Density-matrix bounds for formaldonitrone (H₂CNHO) as the C–N bond stretches, (6e, 6o)

The model geometry is planar Cs, with these bond lengths in Å: C–N 1.30; N–O 1.24; C–H1 1.08; C–H2 1.08; N–H3 1.03. Angles: O–N–C 129°, H1–C–N 118°, H2–C–N 118°, H3–N–C 115°. Dihedral: H1–C–N–O 0°. From there C–N is set to r = 1.1, 1.3, 1.6, 1.9, 2.2, 2.6 and 3.2 Å, the pieces moving rigidly. At each point H is the Coulomb Hamiltonian of 6 electrons in the 6 natural orbitals of a ¹A′ CASSCF/cc-pVDZ solution, with 9 inner orbitals (8 a′, 1 a″) kept full. This finite model is defined by its integrals in double precision, and its lower bounds say nothing about the continuum.

Orbitals at 1.3 Å (Cs labels; main atomic weights):
1 (a′): σ(C–N, N–H3); N 2s 31%, N 2p 27%, C 2p 24%
2 (a′): σ(C–N, N–H3); N 2p 56%, H3 1s 26%
3 (a″): π(C–N); C 2p 50%, N 2p 45%
4 (a″): π*(C–N, N–O); C 2p 47%, N 2p 39%
5 (a′): σ*(N–H3); H3 1s 55%, N 2p 19%
6 (a′): σ*(C–N); C 2p 33%, N 2p 27%, C 2s 21%

E(r) is H's lowest singlet eigenvalue, in millihartree (mEh) from −168.823 hartree. The correlation energy will mean its depth below the restricted Hartree–Fock solution of H that is reached from Φ, the closed-shell determinant of these orbitals with most weight in that state. How do the lower bounds hold up along this path, and do MP2 or coupled cluster fall below them?

Energy bounds are rounded outwards (lower ones down, upper ones up), and MP2, CCSD and CCSD(T) energies towards E. The bounds' gaps, and the percentages that follow, come from the printed numbers.

⟨H⟩ is linear in the one- and two-electron density matrices (the moments), so its minimum under conditions that every state obeys is a lower bound, here certified in interval arithmetic. The minimizing moments are called the optimum. With annihilators a, occupations n = a†a and their total N, ⟨B†B⟩ ≥ 0 for any linear combination B of monomials aa (D), a†a† (Q) or a†a (G). For aaa (T1) or a†aa (T2), the three-electron terms cancel in ⟨B†B + BB†⟩ ≥ 0. The moments are spin-invariant, and obey the sum rules ⟨X(N − 6)⟩ = ⟨XS_z⟩ = 0 for X = 1 or a†a.

Full CI gives the trial state Ψ (¹A′), which is numerically exact, so the gaps below are the lower bounds' own slack.
r | natural occupations | weight of Φ | correlation energy | E ≤
1.1 Å | 1.99 1.98 1.96 0.04 0.02 0.01 | 0.97 | 75.1 | −16.036
1.3 Å | 1.98 1.98 1.93 0.07 0.02 0.02 | 0.94 | 91.8 | −92.000
1.6 Å | 1.98 1.96 1.77 0.23 0.04 0.02 | 0.86 | 123 | −40.561
1.9 Å | 1.98 1.90 1.56 0.44 0.10 0.02 | 0.74 | 162 | 31.315
2.2 Å | 1.98 1.75 1.35 0.64 0.25 0.02 | 0.59 | 179 | 80.224
2.6 Å | 1.98 1.31 1.13 0.87 0.69 0.02 | 0.32 | 248 | 97.497
3.2 Å | 1.98 1.11 1.04 0.96 0.89 0.02 | 0.23 | 284 | 95.373

Lower bounds, with each gap as a share of the correlation energy:
r | DQ | DQG | DQG+T1 | DQG+T1+T2
1.1 Å | −264 (330%) | −20.18 (5.5%) | −16.926 (1.2%) | −16.165 (0.17%)
1.3 Å | −392 (327%) | −97.62 (6.1%) | −93.360 (1.5%) | −92.224 (0.24%)
1.6 Å | −372 (269%) | −48.89 (6.8%) | −42.58 (1.6%) | −40.984 (0.34%)
1.9 Å | −402 (267%) | 21.54 (6.0%) | 28.72 (1.6%) | 30.612 (0.43%)
2.2 Å | −480 (313%) | 71.51 (4.9%) | 77.68 (1.4%) | 79.460 (0.43%)
2.6 Å | −543 (258%) | 92.13 (2.2%) | 96.550 (0.38%) | 97.325 (0.069%)
3.2 Å | −619 (252%) | 92.94 (0.86%) | 95.081 (0.10%) | 95.355 (0.0063%)
mean seconds | 0.03 | 0.06 | 0.1 | 0.5

Next is the DQG optimum, uncertified. An eigenvalue is the least value of a condition's mean square over B with coefficients of norm 1 (– if above −10⁻⁵).
r | DQG gap | largest difference from Ψ's occupations | T1 eigenvalue | T2 eigenvalue | gap closed by T1
1.1 Å | 4.144 | 0.0034 | −0.0030 | −0.0043 | 79%
1.3 Å | 5.62 | 0.0074 | −0.0044 | −0.0071 | 76%
1.6 Å | 8.329 | 0.012 | −0.0074 | −0.012 | 76%
1.9 Å | 9.775 | 0.037 | −0.016 | −0.027 | 73%
2.2 Å | 8.714 | 0.019 | −0.020 | −0.037 | 71%
2.6 Å | 5.367 | 0.049 | −0.058 | −0.096 | 82%
3.2 Å | 2.433 | 0.032 | −0.067 | −0.11 | 88%

At 1.3 Å, Ψ has the leading weights |222000⟩ 0.944, |220200⟩ 0.028, |211101⟩ 0.0052 (digits are occupations of that point's natural orbitals, in order). The DQG optimum violates T1, for example on orbitals 1, 2 [σ(C–N, N–H3)], 5 [σ*(N–H3)] and 6 [σ*(C–N)]. Take B₁ = a₆↑a₁↓a₁↑ and B₂ = a₅↓a₂↑a₁↑ (braces are anticommutators).
rounded mean of | Ψ | DQG
{B₁†, B₁} = n₁↑n₁↓n₆↑ + (1−n₁↑)(1−n₁↓)(1−n₆↑) = 1 − n₁↑ − n₁↓ − n₆↑ + n₁↑n₁↓ + n₁↑n₆↑ + n₁↓n₆↑ | 0.0059 | 0.0078
{B₂†, B₂} = n₁↑n₂↑n₅↓ + (1−n₁↑)(1−n₂↑)(1−n₅↓) | 0.0016 | −0.0004
{B₁†, B₂} = [n₁↑ + (1−n₁↑)]a†₁↓a†₆↑a₅↓a₂↑ = a†₁↓a†₆↑a₅↓a₂↑ | −0.0021 | −0.0032
The last column's −0.0004 for B₂ is already impossible, and the cross term makes it worse. For B = B₁ + 2B₂, ⟨B†B + BB†⟩ = 0.0078 − 4×0.0004 − 4×0.0032 = −0.0066, against 0.0039 in Ψ. Alone, this 2×2 block gives E ≥ −97.49, closing 2.3% of the gap.

That optimum also violates T2, for example on orbitals 1 [σ(C–N, N–H3)], 5 [σ*(N–H3)] and 6 [σ*(C–N)]. Take B₁ = a†₆↓a₅↑a₁↓ and B₂ = a†₅↓a₅↑a₁↓.
rounded mean of | Ψ | DQG
{B₁†, B₁} = n₁↓n₅↑(1−n₆↓) + (1−n₁↓)(1−n₅↑)n₆↓ = n₆↓ + n₁↓n₅↑ − n₁↓n₆↓ − n₅↑n₆↓ | 0.0110 | 0.0068
{B₂†, B₂} = n₁↓n₅↑(1−n₅↓) + (1−n₁↓)(1−n₅↑)n₅↓ | 0.0034 | 0.0011
{B₁†, B₂} = −[n₁↓n₅↑ − (1−n₁↓)(1−n₅↑)]a†₅↓a₆↓ = (1 − n₁↓ − n₅↑)a†₅↓a₆↓ | 0.0037 | 0.0039
In the last column the cross term's size exceeds the Cauchy–Schwarz limit √(0.0068×0.0011) = 0.0027. For B = B₁ − 2B₂, ⟨B†B + BB†⟩ = 0.0068 + 4×0.0011 − 4×0.0039 = −0.0044, against 0.0098 in Ψ. Alone, this 2×2 block gives E ≥ −97.59, closing 0.5% of the gap.

At 1.9 Å, where the DQG gap is largest in mEh, Ψ has the leading weights |222000⟩ 0.736, |220200⟩ 0.192, |211110⟩ 0.026. The DQG optimum violates T2, for example on orbitals 2 [σ(C–N)], 3 [mixed π], 4 [π*(C–N, N–O)] and 5 [σ*(C–N)]. Take B₁ = a†₅↓a₄↑a₂↓ and B₂ = a†₄↓a₄↑a₃↓.
rounded mean of | Ψ | DQG
{B₁†, B₁} = n₂↓n₄↑(1−n₅↓) + (1−n₂↓)(1−n₄↑)n₅↓ = n₅↓ + n₂↓n₄↑ − n₂↓n₅↓ − n₄↑n₅↓ | 0.217 | 0.209
{B₂†, B₂} = n₃↓n₄↑(1−n₄↓) + (1−n₃↓)(1−n₄↑)n₄↓ | 0.015 | 0.009
{B₁†, B₂} = −[n₄↑ + (1−n₄↑)]a†₂↓a†₄↓a₅↓a₃↓ = −a†₂↓a†₄↓a₅↓a₃↓ | −0.050 | −0.059
In the last column the cross term's size exceeds the Cauchy–Schwarz limit √(0.209×0.009) = 0.043. For B = B₁ + 3B₂, ⟨B†B + BB†⟩ = 0.209 + 9×0.009 − 6×0.059 = −0.064, against 0.052 in Ψ. Alone, this 2×2 block gives E ≥ 22.07, closing 5.4% of the gap.

That optimum also violates T1, for example on orbitals 2 [σ(C–N)], 3 [mixed π], 4 [π*(C–N, N–O)] and 5 [σ*(C–N)]. Take B₁ = a₅↓a₅↑a₂↑ and B₂ = a₅↑a₄↑a₃↓.
rounded mean of | Ψ | DQG
{B₁†, B₁} = n₂↑n₅↑n₅↓ + (1−n₂↑)(1−n₅↑)(1−n₅↓) = 1 − n₂↑ − n₅↑ − n₅↓ + n₂↑n₅↑ + n₂↑n₅↓ + n₅↑n₅↓ | 0.002 | 0.000
{B₂†, B₂} = n₃↓n₄↑n₅↑ + (1−n₃↓)(1−n₄↑)(1−n₅↑) | 0.001 | −0.002
{B₁†, B₂} = −[n₅↑ + (1−n₅↑)]a†₂↑a†₅↓a₄↑a₃↓ = −a†₂↑a†₅↓a₄↑a₃↓ | 0.000 | 0.006
The last column's −0.002 for B₂ is already impossible, and the cross term makes it worse. For B = B₁ − B₂, ⟨B†B + BB†⟩ = 0.000 − 0.002 − 2×0.006 = −0.014, against 0.003 in Ψ. Alone, this 2×2 block gives E ≥ 22.03, closing 5.0% of the gap.

At 3.2 Å, Ψ has the leading weights |211110⟩ 0.238, |222000⟩ 0.226, |220200⟩ 0.205. The DQG optimum violates T1, for example on orbitals 2 [mixed], 3 [π(C–N)], 4 [π*(C–N)] and 5 [σ*(C–N)]. Take B₁ = a₅↑a₄↓a₄↑ and B₂ = a₄↑a₃↑a₂↓.
rounded mean of | Ψ | DQG
{B₁†, B₁} = n₄↑n₄↓n₅↑ + (1−n₄↑)(1−n₄↓)(1−n₅↑) = 1 − n₄↑ − n₄↓ − n₅↑ + n₄↑n₄↓ + n₄↑n₅↑ + n₄↓n₅↑ | 0.383 | 0.500
{B₂†, B₂} = n₂↓n₃↑n₄↑ + (1−n₂↓)(1−n₃↑)(1−n₄↑) | 0.161 | 0.012
{B₁†, B₂} = [n₄↑ + (1−n₄↑)]a†₄↓a†₅↑a₃↑a₂↓ = a†₄↓a†₅↑a₃↑a₂↓ | −0.246 | −0.173
In the last column the cross term's size exceeds the Cauchy–Schwarz limit √(0.500×0.012) = 0.077. For B = B₁ + 2B₂, ⟨B†B + BB†⟩ = 0.500 + 4×0.012 − 4×0.173 = −0.144, against 0.043 in Ψ. Alone, this 2×2 block, the better of two tried, gives E ≥ 93.08, closing 5.8% of the gap.

MP2, CCSD (iterated from the CISD amplitudes) and CCSD(T) are floating-point values for the same H, on the restricted Hartree–Fock solution that Φ relaxes to. A value below a lower bound is marked with the first rung that shows it. A – means that the method was not run, the reference being too poor, or did not converge. Unmarked values lie above E.
r | HOMO–LUMO gap (hartree) | MP2 | CCSD | CCSD(T)
1.1 Å | 0.96 | −2.5 | −15.79 | −15.865
1.3 Å | 0.70 | −74.7 | −91.47 | −91.63
1.6 Å | 0.41 | −10.8 | −38.67 | −39.72
1.9 Å | 0.32 | 85.0 | 37.8 | 27.5 < DQG+T1
2.2 Å | 0.30 | 216.3 | 104.0 | 19.8 < DQG
2.6 Å | 0.33 | 326.6 | – | –
3.2 Å | 0.34 | 362.0 | – | –
CCSD(T) is below this H's exact energy at 1.9 Å and 2.2 Å, at 2.2 Å by at least 79.460 − 19.8 = 59.66 mEh (33% of the correlation energy).

One point's lower bound and another's upper bound enclose E(3.2 Å) − E(1.3 Å), which the trial energies put at 187.373.
conditions | at least | at most | width over that
DQG | 92.94 − (−92.000) = 184.94 | 95.373 − (−97.62) = 192.993 | 4.3%
DQG+T1 | 95.081 − (−92.000) = 187.081 | 95.373 − (−93.360) = 188.733 | 0.88%
DQG+T1+T2 | 95.355 − (−92.000) = 187.355 | 95.373 − (−92.224) = 187.597 | 0.13%
DQG proves that 1.3 Å is the lowest of these points in this orbital space, whereas DQ cannot rule out 1.1 Å, 1.6 Å, 1.9 Å, 2.2 Å, 2.6 Å or 3.2 Å.